Quantum energy of scalar vibrations on a three-dimensional net with coordination 3, 4, 5 and 6 at T = 1/4

The infinite net has sites A, B, C and D in each cell (r₁,r₂,r₃). The bonds are A–A(1,0,0), A–C, A–C(0,0,−1), B–C(0,−1,0), B–D, B–D(0,0,−1), C–C(1,0,0), C–D, D–D(1,0,0) and their translates, where a bare letter means cell 0. Each site has one displacement u, with mass 4 on A and 1 on B, C, D. Bonds have energy ½κ(u − u′)², with κ = 1 on every bond. With ħ and Boltzmann's constant 1, bound W, the excess of the quantum over the classical mean energy per mode.

Bounds are rounded outwards (lower ones down, upper ones up), and the gaps between them come from the printed numbers.

W is the mean of g = T(y coth y − 1), y = 2√x, over the eigenvalues x = ω² of D, the matrix of force constants with each row divided by the mass of its site. As a sum of 2Tx/(x + ν²) over Matsubara frequencies ν, g(x) has derivatives of alternating sign. The absolute entries of D map the site weights (1, 1, 3, 2) to (3, 10, 29, 19), at most 10 times as much, so x ≤ 10.

Site A has two springs to mass 4 and two springs to mass 1, so Dᵢᵢ = 1 and (D²)ᵢᵢ = 1² + 2×1/16 + 2×1/4 = 13/8.
Site B has three springs to mass 1, so Dᵢᵢ = 3 and (D²)ᵢᵢ = 3² + 3×1 = 12.
Site C has two springs to mass 4 and four springs to mass 1, so Dᵢᵢ = 6 and (D²)ᵢᵢ = 6² + 2×1/4 + 4×1 = 81/2.
Site D has five springs to mass 1, so Dᵢᵢ = 5 and (D²)ᵢᵢ = 5² + 5×1 = 30.

For k = 0, 1, …, the moments mₖ = ⟨xᵏ⟩ begin 1, 15/4, 673/32, 4431/32, 503779/512, 3748775/512, 230586245/4096. The means of (10 − x)xᵏ begin 25/4, 527/32, 2299/32, 205181/512, 1289015/512, 69315755/4096.

A Gauss, Radau or Lobatto rule replaces the spectrum by a few weighted nodes with the same moments up to order K, fixing none, one or both ends of x's range as nodes. The others are the roots of a polynomial that is orthogonal under the weight which vanishes at those ends. The rule integrates a Hermite interpolant of g, whose remainder has one sign, so rules with a node at 0 give lower bounds and the others upper bounds.
K = 1: Lobatto gives (5/8) g(0) + (3/8) g(10), so W ≥ 0.499.
   Gauss gives g(15/4), so W ≤ 0.720.
K = 2: Radau gives (223/673) g(0) + (450/673) g(673/120), so W ≥ 0.624.
   Radau gives 0.8486 g(527/200) + (223/1473) g(10) ≈ 0.479 + 0.202, so W ≤ 0.681.
K = 3: Lobatto gives 0.2475 g(0) + 0.6696 g(2299/527) + 0.08288 g(10) ≈ 0 + 0.532 + 0.110, so W ≥ 0.642.
   Gauss, from the roots of 7136x² − 61032x + 78791, gives 0.59777 g(1.5845) + 0.40223 g(6.9681) ≈ 0.2317 + 0.4304, so W ≤ 0.663.
K = 4: Radau, from the roots of 1260656x² − 12740472x + 24903091, gives 0.1461 g(0) + 0.5444 g(2.649) + 0.3095 g(7.457) ≈ 0 + 0.3082 + 0.3452, so W ≥ 0.6534.
   Radau, from the roots of 2913136x² − 21651032x + 23563971, gives 0.52302 g(1.3243) + 0.43998 g(6.1079) + 0.03700 g(10) ≈ 0.1763 + 0.4337 + 0.0493, so W ≤ 0.6593.

Gaps are relative to the last row's midpoint, W ≈ 0.657, and some odd K are skipped.
K | W ≥ | W ≤ | gap/W
5 | 0.6556 | 0.6579 | 0.35%
6 | 0.65675 | 0.65747 | 0.11%
7 | 0.65694 | 0.65722 | 0.043%
8 | 0.657084 | 0.657174 | 0.014%
10 | 0.657127 | 0.657140 | 0.0020%
12 | 0.6571330 | 0.6571347 | 0.00026%
13 | 0.65713352 | 0.65713414 | 9.4×10⁻⁵%
These rules and 16 exact moments took 0.2 s. The Wigner–Kirkwood series begins 5/4 − 673/360 + 211/45 − 503779/37800 ≈ −9.258, with growing terms. At K = 8, knowing only x ≤ 20 gives W ≤ 0.657196, and having no ceiling W ≤ 0.657217, which multiply the gap by 1.2 and 1.5.

The derivatives of √x and ln x alternate too, so the K = 13 rules put the zero-point energy per mode at 0.8962 ≤ ⟨ω⟩/2 ≤ 0.8976. For the classical free energy T⟨ln(ω/T)⟩ they give only the upper bound 0.4683, since the lower rule has a node at ω = 0.